Order of two Bloch levels at Γ in a tetragonal lattice with space group P4̄2₁c

A particle in the infinite continuum has H = −∇² + V, with

V = −0.5 C₁ + 0.8 C₂ − 0.4 C₃
C₁ = cos x cos z + cos y cos z
C₂ = sin 2x sin y sin z + sin x sin 2y sin z
C₃ = cos x sin 2z − cos y sin 2z

The coordinates are the phases bᵢ·r of the cell's reciprocal basis, so ∇² = ∂x² + ∂y² + 1.5∂z², with energies in units of ħ²b₁²/2m. Reciprocal vectors G = (h, j, l) have integer entries, and |G|² = h² + j² + 1.5l².

At Bloch vector k = (0, 0, 0), sector A is even under (x, y, z) → (y + π, x + π, z + π), and odd under (−y + π, −x + π, z + π). Sector B is even under (−y, x, −z), and odd under (−x + π, y + π, −z + π). Bound their lowest levels, E_A and E_B, and Δ = E_B − E_A.

Bounds are rounded outwards (lower ones down, upper ones up), and each term in a sum's upper bound is rounded up. Percentages and bounds on Δ come from the printed numbers.

Term by term V ≥ −(0.5×2 + 0.8×2 + 0.4×2) = −3.4, and subdividing the cell proves V ≥ v = −1.4.

Sector A has symmetrized waves of kinetic energy 1, 2, 2.5, …, of which ten are needed.

function | kinetic energy t | mean square
f₁ = sin x − sin y | 1 | 1
f₂ = sin(x − y) sin z | 3.5 | 1/4
f₃ = sin(x − y) cos z | 3.5 | 1/4
f₄ = sin 2x sin z − sin 2y sin z | 5.5 | 1/2
f₅ = sin 2x cos z − sin 2y cos z | 5.5 | 1/2
f₆ = sin(x + y) sin 2z | 8 | 1/4
f₇ = sin(2x − 2y) sin z | 9.5 | 1/4
f₈ = sin 2x sin 2z + sin 2y sin 2z | 10 | 1/2
f₉ = sin(3x + y) sin z − sin(x + 3y) sin z | 11.5 | 1/2
f₁₀ = sin(3x − y) sin z + sin(x − 3y) sin z | 11.5 | 1/2

C₁f₁ = f₃ + (1/2) f₅
C₂f₁ = −(1/2) f₂ − (1/2) f₄ + (1/2) f₇ − (1/4) f₉ + (1/4) f₁₀
C₃f₁ = −f₆ + (1/2) f₈
Vf₁ = −0.4 f₂ − 0.5 f₃ − 0.4 f₄ − 0.25 f₅ + 0.4 f₆ + 0.4 f₇ − 0.2 f₈ − 0.2 f₉ + 0.2 f₁₀

So f₁ has energy θ = 1, and squared couplings (after normalization) w₂ = 0.4²/4 = 0.04, w₃ = 0.5²/4 = 0.0625, w₄ = 0.4²/2 = 0.08, w₅ = 0.25²/2 = 0.03125, w₆ = 0.4²/4 = 0.04, w₇ = 0.4²/4 = 0.04, w₈ = 0.2²/2 = 0.02, w₉ = 0.2²/2 = 0.02 and w₁₀ = 0.2²/2 = 0.02. W = V − v is nonnegative with mean 1.4 in f₁, so Cauchy–Schwarz gives W ≥ |Wf₁⟩⟨Wf₁|/⟨f₁, Wf₁⟩ (Aronszajn). This rank-one term lifts the lowest level of −∇² + v from −0.4 to at least E, for any E between that and the next level, 0.6, at which Σ w/(t + v − E) ≤ 1.4²/(E + 0.4) − 1.4. At E = 0.59 the left side is 0.1025/1.51 + 0.11125/3.51 + 0.04/6.01 + 0.04/7.51 + 0.02/8.01 + 0.04/9.51 ≤ 0.068 + 0.032 + 0.007 + 0.006 + 0.003 + 0.005 = 0.121 and the right is at least 0.579, so E_A ≥ 0.59. V averages 0 in f₃, so f₁ + u f₃ has energy (1 − 0.25 u + 0.875 u²)/(1 + 0.25 u²), and u = 0.2 gives E_A ≤ 0.98.

Sector B starts at t = 1, 1.5, 2.5, …, of which eight are needed.

function | t | mean square
g₁ = cos x + cos y | 1 | 1
g₂ = cos z | 1.5 | 1/2
g₃ = cos x cos y cos z | 3.5 | 1/8
g₄ = sin x sin y sin z | 3.5 | 1/8
g₅ = cos 2x cos z + cos 2y cos z | 5.5 | 1/2
g₆ = sin 2x sin 2y sin z | 9.5 | 1/8
g₇ = cos 2x sin 2z − cos 2y sin 2z | 10 | 1/2
g₈ = sin 3x sin y sin z + sin x sin 3y sin z | 11.5 | 1/4

C₁g₁ = g₂ + 2 g₃ + (1/2) g₅
C₂g₁ = g₄ + g₆ + (1/2) g₈
C₃g₁ = (1/2) g₇
Vg₁ = −0.5 g₂ − g₃ + 0.8 g₄ − 0.25 g₅ + 0.8 g₆ − 0.2 g₇ + 0.4 g₈

Here θ = 1, and w₂ = 0.5²/2 = 0.125, w₃ = 1²/8 = 0.125, w₄ = 0.8²/8 = 0.08, w₅ = 0.25²/2 = 0.03125, w₆ = 0.8²/8 = 0.08, w₇ = 0.2²/2 = 0.02 and w₈ = 0.4²/4 = 0.04. Now W has mean 1.4, and E = 0.05 lies between −0.4 and 0.1. The sum is 0.125/0.05 + 0.205/2.05 + 0.03125/4.05 + 0.08/8.05 + 0.02/8.55 + 0.04/10.05 ≤ 2.500 + 0.100 + 0.008 + 0.010 + 0.003 + 0.004 = 2.625, against 1.4²/0.45 − 1.4 ≥ 2.955, so E_B ≥ 0.05. V averages 0 in g₂, so g₁ + u g₂ has energy (1 − 0.5 u + 0.75 u²)/(1 + 0.5 u²), and u = 0.73 gives E_B ≤ 0.82.

So far −0.93 ≤ Δ ≤ 0.23, which leaves the order open. Now let P project on a sector's n functions of least kinetic energy, listed above or not. Ritz's upper bound ignores the rest. Schur's lower bound keeps the couplings to them, but lowers V to −1.4 among them. Aronszajn's lowers W = V + 1.4 ≥ 0 to WP(PWP)⁻¹PW, and also bounds the second level, which Temple's inequality needs.

sector | n | Ritz (upper) | Schur | Aronszajn | Temple | (upper − best lower)/splitting | time
A | 1 | 1.00 | 0.59 | 0.59 | no bound | 220% | 5 ms
A | 4 | 1.00 | 0.86 | 0.87 | 0.53 | 70% | 5 ms
A | 9 | 0.960 | 0.904 | 0.907 | 0.653 | 28% | 5 ms
A | 20 | 0.930 | 0.916 | 0.916 | 0.809 | 7.5% | 7 ms
A | 47 | 0.91839 | 0.91821 | 0.91822 | 0.91533 | 0.091% | 15 ms
A | 104 | 0.9182355 | 0.9182308 | 0.9182309 | 0.9180935 | 0.0025% | 38 ms
A | 230 | 0.91823113 | 0.91823111 | 0.91823111 | 0.91823069 | 1.1×10⁻⁵% | 0.2 s
B | 1 | 1.00 | −0.04 | 0.05 | no bound | 510% | 5 ms
B | 3 | 0.82 | 0.67 | 0.68 | 0.36 | 75% | 4 ms
B | 7 | 0.750 | 0.728 | 0.729 | 0.562 | 11% | 4 ms
B | 16 | 0.7379 | 0.7311 | 0.7312 | 0.6641 | 3.6% | 5 ms
B | 37 | 0.732030 | 0.731959 | 0.731960 | 0.730557 | 0.038% | 9 ms
B | 82 | 0.73196471 | 0.73196426 | 0.73196426 | 0.73194786 | 0.00024% | 22 ms

Hence −0.18626687 ≤ Δ ≤ −0.18626640, and B is lower. Among all the levels at this k (uncertified), E_A is shared by bands 3 and 4 and E_B is band 2.

First-order perturbation theory gives Δ = 0, missing the splitting. Second order gives 1 − 0.1025/2.5 − 0.11125/4.5 − 0.04/7 − 0.04/8.5 − 0.02/9 − 0.04/10.5 ≈ 0.91783 for A, which is provably too low, by about 0.22% of |Δ|. For B it gives 1 − 0.125/0.5 − 0.205/2.5 − 0.03125/4.5 − 0.08/8.5 − 0.02/9 − 0.04/10.5 ≈ 0.64561, which is provably too low, by about 46% of |Δ|.

Against E_A ≈ 0.9182, at n = 9 the Ritz value, 0.9593, is 0.0411 too high and the Schur bound, 0.9048, is 0.0134 too low. The omitted part of the state has mean kinetic energy 6.5 and mean potential −0.1 (uncertified), where the bound assumes −1.4. Giving every omitted function the least of their kinetic energies, 5.5, makes the Schur bound 0.8809, which multiplies its error by 2.8. Using the floor −3.4 instead makes the Schur bound 0.8424, which multiplies its error by 5.7.